Spin conditions in density-matrix bounds: the beryllium hydride dimer (Be₂H₄) with Be1–H3 at 1.9 Å, (6e, 8o)

The model geometry is planar D2h, with these bond lengths in Å: Be1–H1, Be1–H2, Be2–H1, Be2–H2 1.50; Be1–H3, Be2–H4 1.34. Angle: Be2–H1–Be1 86°. From there Be1–H3 is set to 1.9 Å, the pieces moving rigidly. H is the Coulomb Hamiltonian of 6 electrons in the 8 natural orbitals of a CASSCF/cc-pVDZ solution, averaged equally over ³B₁ and ¹A₁, with 3 inner orbitals (3 a₁) kept full. This finite model is defined by its integrals in double precision, and its lower bounds say nothing about the continuum.

Orbitals (C2v labels; main atomic weights; outer means beyond the valence shells):
1 (a₁): σ(Be–H); H1/H2 1s 55%, Be1 2s 21%
2 (b₂): σ(Be–H); H1/H2 1s 85%
3 (a₁): σ(Be1–H3); H3 1s 74%, Be1 2s 15%
4 (b₁): π on Be1; Be1 2p 83%, Be2 2p 16%
5 (a₁): σ*(Be1–H3); Be1 2s 51%, H3 1s 25%
6 (a₁): σ*(Be–H); Be1 2p 44%, H1/H2 1s 31%
7 (b₂): Be1 2p
8 (b₁): outer

The determinant Φ with occupations |22110000⟩ and unpaired spins up lies at −31.3856 hartree. E is H's lowest triplet eigenvalue, in millihartree (mEh) from there, and −E will be called the correlation energy. How much does each way of imposing the spin tighten the lower bound, and can the bounds order the triplet and the singlet of this H?

Energy bounds are rounded outwards (lower ones down, upper ones up), unless marked ≈. The gaps and percentages that follow come from the printed numbers.

⟨H⟩ is linear in the one- and two-electron density matrices (the moments), so its minimum under conditions that every state obeys is a lower bound, here certified in interval arithmetic. The minimizing moments are called the optimum. With annihilators a, occupations n = a†a and their total N, ⟨B†B⟩ ≥ 0 for any linear combination B of monomials aa (D), a†a† (Q) or a†a (G). For aaa (T1) or a†aa (T2), the three-electron terms cancel in ⟨B†B + BB†⟩ ≥ 0. T2′ is ⟨B†B + CC†⟩ ≥ 0, where C is of type a†aa and B adds single annihilators to it.

Full CI (384 ³B₁ functions) gives a state Ψ with the leading weights |22110000⟩ 0.935, |22011000⟩ 0.036, |11110110⟩ 0.0050, |12111000⟩ 0.0026, |20110200⟩ 0.0026, |20110020⟩ 0.0025 and occupations 1.977, 1.975, 0.964, 0.997, 0.046, 0.018, 0.017, 0.005. Ψ proves E ≤ −48.841 and is numerically exact, so a lower bound's gap to that is its own slack. The lowest singlet (¹A₁, led by |22200000⟩ 0.925, |22101000⟩ 0.026) is at most −189.870, the lowest quintet (⁵A₂, led by |21111000⟩ 0.925, |21101001⟩ 0.017) is at most 209.6 and the lowest septet (⁷A₂, led by |11111100⟩ 0.934, |11101101⟩ 0.036) is at most 795.8.

With only ⟨X(N − 6)⟩ = 0, for X = 1 or a†a, every spin is admitted, so the singlet caps the bound at −189.870. ⟨X(S_z − 1)⟩ = 0 admits every S ≥ 1. ⟨S²⟩ = 2 on spin-averaged moments admits mixtures, such as 2/3 singlet and 1/3 quintet (2/3×0 + 1/3×6 = 2). Those trial states give 2/3×(−189.870) + 1/3×209.6 ≈ −56.7, which is below E and caps that bound. One can also fix ⟨S²⟩ together with any S_z of the triplet. In the top component, S_z = 1, which is Ψ's and has 4 ↑ and 2 ↓ electrons, ⟨S₋S₊⟩ = 2 − 1×2 = 0, so ⟨XS₊⟩ = 0 as well.

Lower bounds on E, with gaps over the correlation energy:
imposed | moments | DQG | DQG+T1 | DQG+T1+T2′ | seconds | ⟨S²⟩ at DQG
no spin | 352 | −196.5 (302%) | −193.1 (295%) | −190.0 (289%) | 0.1/0.2/1.7 | 0.01
S², averaged | 352 | −86.7 (78%) | −70.2 (44%) | −61.21 (25%) | 0.09/0.2/1.3 | 2.00
S_z = 1 alone | 876 | −53.84 (10%) | −50.581 (3.6%) | −48.885 (0.090%) | 0.6/1.2/8.0 | 2.01
S², S_z = 0 | 876 | −86.7 (78%) | −70.0 (43%) | −61.00 (25%) | 0.5/0.9/6.1 | 2.00
S², S_z = 1, S₊ | 876 | −53.77 (10%) | −50.548 (3.5%) | −48.883 (0.086%) | 0.5/1.2/10 | 2.00

The top component closes 87% of the averaged DQG gap. In a true triplet, the projection theorem gives that component's n↑, n↓ = n/2 ± 1/2 ⟨s·S⟩ for an orbital with occupation n and spin s. At the DQG optima (uncertified):
orbital | n↑, n↓ in Ψ | top component | averaged n | averaged ⟨s·S⟩ | implied n↑, n↓
1 | 0.990, 0.987 | 0.988, 0.986 | 1.943 | 0.048 | 0.996, 0.948
2 | 0.987, 0.988 | 0.986, 0.975 | 1.697 | 0.416 | 1.057, 0.641
3 | 0.962, 0.002 | 0.961, 0.010 | 1.517 | 0.533 | 1.025, 0.492
4 | 0.994, 0.003 | 0.988, 0.006 | 0.488 | 0.624 | 0.556, −0.068
5 | 0.044, 0.003 | 0.047, 0.004 | 0.256 | 0.294 | 0.275, −0.019
6 | 0.010, 0.009 | 0.011, 0.009 | 0.046 | 0.040 | 0.043, 0.003
7 | 0.009, 0.008 | 0.011, 0.008 | 0.036 | 0.036 | 0.036, 0.000
8 | 0.005, 0.001 | 0.007, 0.002 | 0.016 | 0.009 | 0.013, 0.004
No triplet has n₂↑ = 1.057, n₃↑ = 1.025, n₄↓ = −0.068 or n₅↓ = −0.019.

Even in the top component, the DQG optimum violates T1, for example on orbitals 2 [σ(Be–H)], 5 [σ*(Be1–H3)], 6 [σ*(Be–H)] and 7 [Be1 2p]. Take B₁ = a₇↑a₅↑a₂↑ and B₂ = a₇↑a₆↑a₂↑ (braces are anticommutators).
rounded mean of | Ψ | DQG
{B₁†, B₁} = n₂↑n₅↑n₇↑ + (1−n₂↑)(1−n₅↑)(1−n₇↑) = 1 − n₂↑ − n₅↑ − n₇↑ + n₂↑n₅↑ + n₂↑n₇↑ + n₅↑n₇↑ | 0.0050 | 0.0025
{B₂†, B₂} = n₂↑n₆↑n₇↑ + (1−n₂↑)(1−n₆↑)(1−n₇↑) | 0.0017 | 0.0008
{B₁†, B₂} = [n₂↑n₇↑ − (1−n₂↑)(1−n₇↑)]a†₅↑a₆↑ = −(1 − n₂↑ − n₇↑)a†₅↑a₆↑ | −0.0027 | −0.0029
In the last column the cross term's size exceeds the Cauchy–Schwarz limit √(0.0025×0.0008) = 0.0014. For B = B₁ + B₂, ⟨B†B + BB†⟩ = 0.0025 + 0.0008 − 2×0.0029 = −0.0025, against 0.0013 in Ψ. Alone, this 2×2 block gives E ≥ −53.73, closing 0.8% of the gap.

There too, the DQG optimum violates T2, for example on orbitals 1, 2 [σ(Be–H)], 6 [σ*(Be–H)], 7 [Be1 2p] and 8 [outer]. Take B₁ = a†₈↑a₆↑a₁↑ and B₂ = a†₈↑a₇↑a₂↑.
rounded mean of | Ψ | DQG
{B₁†, B₁} = n₁↑n₆↑(1−n₈↑) + (1−n₁↑)(1−n₆↑)n₈↑ = n₈↑ + n₁↑n₆↑ − n₁↑n₈↑ − n₆↑n₈↑ | 0.0081 | 0.0087
{B₂†, B₂} = n₂↑n₇↑(1−n₈↑) + (1−n₂↑)(1−n₇↑)n₈↑ | 0.0033 | −0.0001
{B₁†, B₂} = [(1−n₈↑) + n₈↑]a†₁↑a†₆↑a₇↑a₂↑ = a†₁↑a†₆↑a₇↑a₂↑ | −0.0036 | −0.0032
The last column's −0.0001 for B₂ is already impossible, and the cross term makes it worse. For B = B₁ + 2B₂, ⟨B†B + BB†⟩ = 0.0087 − 4×0.0001 − 4×0.0032 = −0.0045, against 0.0069 in Ψ. Alone, this 2×2 block gives E ≥ −53.74, closing 0.6% of the gap.

With averaged moments, the DQG optimum violates T1, for example on orbitals 2 [σ(Be–H)], 3 [σ(Be1–H3)] and 5 [σ*(Be1–H3)]. Take B₁ = a₅↑a₃↓a₂↑ and B₂ = a₅↑a₃↑a₂↓.
rounded mean of | averaged Ψ | DQG
{B₁†, B₁} = n₂↑n₃↓n₅↑ + (1−n₂↑)(1−n₃↓)(1−n₅↑) = 1 − n₂↑ − n₃↓ − n₅↑ + n₂↑n₃↓ + n₂↑n₅↑ + n₃↓n₅↑ | 0.006 | 0.037
{B₂†, B₂} = n₂↓n₃↑n₅↑ + (1−n₂↓)(1−n₃↑)(1−n₅↑) | 0.007 | 0.008
{B₁†, B₂} = [n₅↑ + (1−n₅↑)]a†₂↑a†₃↓a₃↑a₂↓ = a†₂↑a†₃↓a₃↑a₂↓ | 0.000 | 0.049
In the last column the cross term's size exceeds the Cauchy–Schwarz limit √(0.037×0.008) = 0.017. For B = B₁ − B₂, ⟨B†B + BB†⟩ = 0.037 + 0.008 − 2×0.049 = −0.053, against 0.013 in the averaged Ψ.

The singlet is bounded with averaged moments and ⟨S²⟩ = 0. With the top component's bounds and the two trial energies, that encloses its height above the triplet.
conditions | singlet ≥ | at least | at most
DQG | −196.35 | −196.35 − (−48.841) = −147.509 | −189.870 − (−53.77) = −136.100
DQG+T1 | −192.86 | −192.86 − (−48.841) = −144.019 | −189.870 − (−50.548) = −139.322
DQG+T1+T2′ | −189.949 | −189.949 − (−48.841) = −141.108 | −189.870 − (−48.883) = −140.987
DQG proves that the singlet is the lower of the two in these orbitals, and the last rung pins the splitting to a width of 0.121, or 0.086% of the trial energies' difference.